A donor at the centre of a square quantum well in a magnetic field

An electron between hard walls at z = 0 and 0.5 has H = ½(p + A)² − 1/r, with r measured from z = 0.25 on the axis, and A = 2.5(−y, x), in effective atomic units. In the continuum, enclose E, the lowest level with L_z = 0 that is even about the midplane, measured from 2π² + 2.5.

Bounds are rounded outwards (lower ones down, upper ones up), with the costs Δ rounded down, and θ and the lowest K up. Percentages come from the printed bounds, and the one after “at most” is rounded up.

With ρ the distance in the plane, 1/r ≤ 1/ρ, and dropping the diamagnetic term gives the two-dimensional level n = 1/2, E ≥ −2 − 2.5, the last term being B(L_z − 1)/2.

Subband n is sin(nπz/0.5). The next six subbands of even parity, 3, 5, 7, 9, 11 and 13, cost 8, 24, 48, 80, 120 and 168 times 2π² more than the lowest, or at least Δ = 157, 473, 947, 1579, 2368 and 3316. Hydrogen's ground state and the diamagnetic inequality give ⟨1/r⟩ ≤ √(2⟨K⟩) for the whole kinetic energy K. The ratio of that bound to K's excess over the threshold falls as K grows. So in the higher subbands it is greatest at their lowest K, about 181, where it's √362/157 ≤ θ = 0.13. So 0.87Δ is left after the attraction. Let V(ρ) be the elements of 1/r from the lowest subband, with V₁ the diagonal one. Keeping that subband alone, the planar well of depth V₁ bounds E from above. Completing a square with each higher subband's remaining cost gives the deeper well W = V₁ + ΣV²/(0.87Δ), which bounds it from below. The table shows three of the V. Its W sums five, unrounded, and charges the rest of the variance to the sixth Δ.
ρ | 1/ρ | V₁ | V to 3 | V to 5 | V to 7 | variance of 1/r | W | 0.97/ρ − 0.28 + 3.125ρ²
0.02 | 50.0 | 19.3 | −10 | 6.1 | −4.1 | 170 | 20.2 | 48.2
0.03 | 33.3 | 16.2 | −7.3 | 3.8 | −2.3 | 76 | 16.7 | 32.1
0.05 | 20.0 | 12.5 | −4.3 | 1.7 | −0.79 | 22 | 12.6 | 19.1
0.08 | 12.5 | 9.37 | −2.3 | 0.54 | −0.20 | 5.7 | 9.41 | 11.9
0.1 | 10.0 | 8.02 | −1.6 | 0.26 | −0.087 | 2.7 | 8.04 | 9.45
0.2 | 5.00 | 4.61 | −0.39 | −0.011 | −0.010 | 0.15 | 4.61 | 4.70
0.3 | 3.33 | 3.20 | −0.14 | −0.014 | −0.0053 | 0.020 | 3.20 | 3.23
0.4 | 2.50 | 2.44 | −0.065 | −0.0087 | −0.0030 | 0.0043 | 2.44 | 2.65
0.7 | 1.43 | 1.42 | −0.013 | −0.0022 | −7.6e-4 | 1.8e-4 | 1.42 | 2.64
1 | 1.00 | 0.996 | −0.0046 | −8.2e-4 | −2.8e-4 | 2.2e-5 | 0.996 | 3.82
The last column is proved to exceed W, so E ≥ −2.5 + 0.28 − 0.97²/(2·0.5²) ≥ −4.11. The mean squared separation along z is 0.25·(1/12 − 0.5/π²) ≈ 0.008168, so far out V₁ ≈ 1/ρ − 0.00408/ρ³.

Fine staircases put V₁'s level between −2.8934 and −2.8852, so E ≤ −2.8852. All the V² add up to the variance of 1/r in the lowest subband, so W's sum can stop after a few terms, with the remainder charged to the next Δ:
terms | next Δ | lower | gap/binding | seconds
0 | 157 | −2.9127 | 0.95% | 0.4
1 | 473 | −2.9067 | 0.75% | 0.4
2 | 947 | −2.9057 | 0.71% | 0.4
3 | 1579 | −2.9054 | 0.70% | 0.4
5 | 3316 | −2.9052 | 0.69% | 0.4
So one subband misses at most 0.70% of the binding energy, which is taken at the upper bound. The staircases' own error is 41% of the last gap.

The one-subband state has ⟨ρ⟩ ≈ 0.428 and ⟨V₁⟩ ≈ 3.32, and ⟨V²⟩/Δ is 1.4/157 ≈ 0.0089 for 3, 0.40/473 ≈ 8.5e-4 for 5, 0.20/947 ≈ 2.1e-4 for 7, 0.12/1579 ≈ 7.6e-5 for 9 and 0.079/2368 ≈ 3.3e-5 for 11 (uncertified).

Scaling the whole geometry, with each E measured from its own subband:
width | θ | lower | upper | gap/binding
0.15 | 0.036 | −3.37520 | −3.37013 | 0.15%
0.3 | 0.072 | −3.1385 | −3.1279 | 0.34%
0.4 | 0.097 | −3.0130 | −2.9981 | 0.50%
0.5 | 0.13 | −2.9052 | −2.8852 | 0.69%
0.6 | 0.15 | −2.8108 | −2.7853 | 0.92%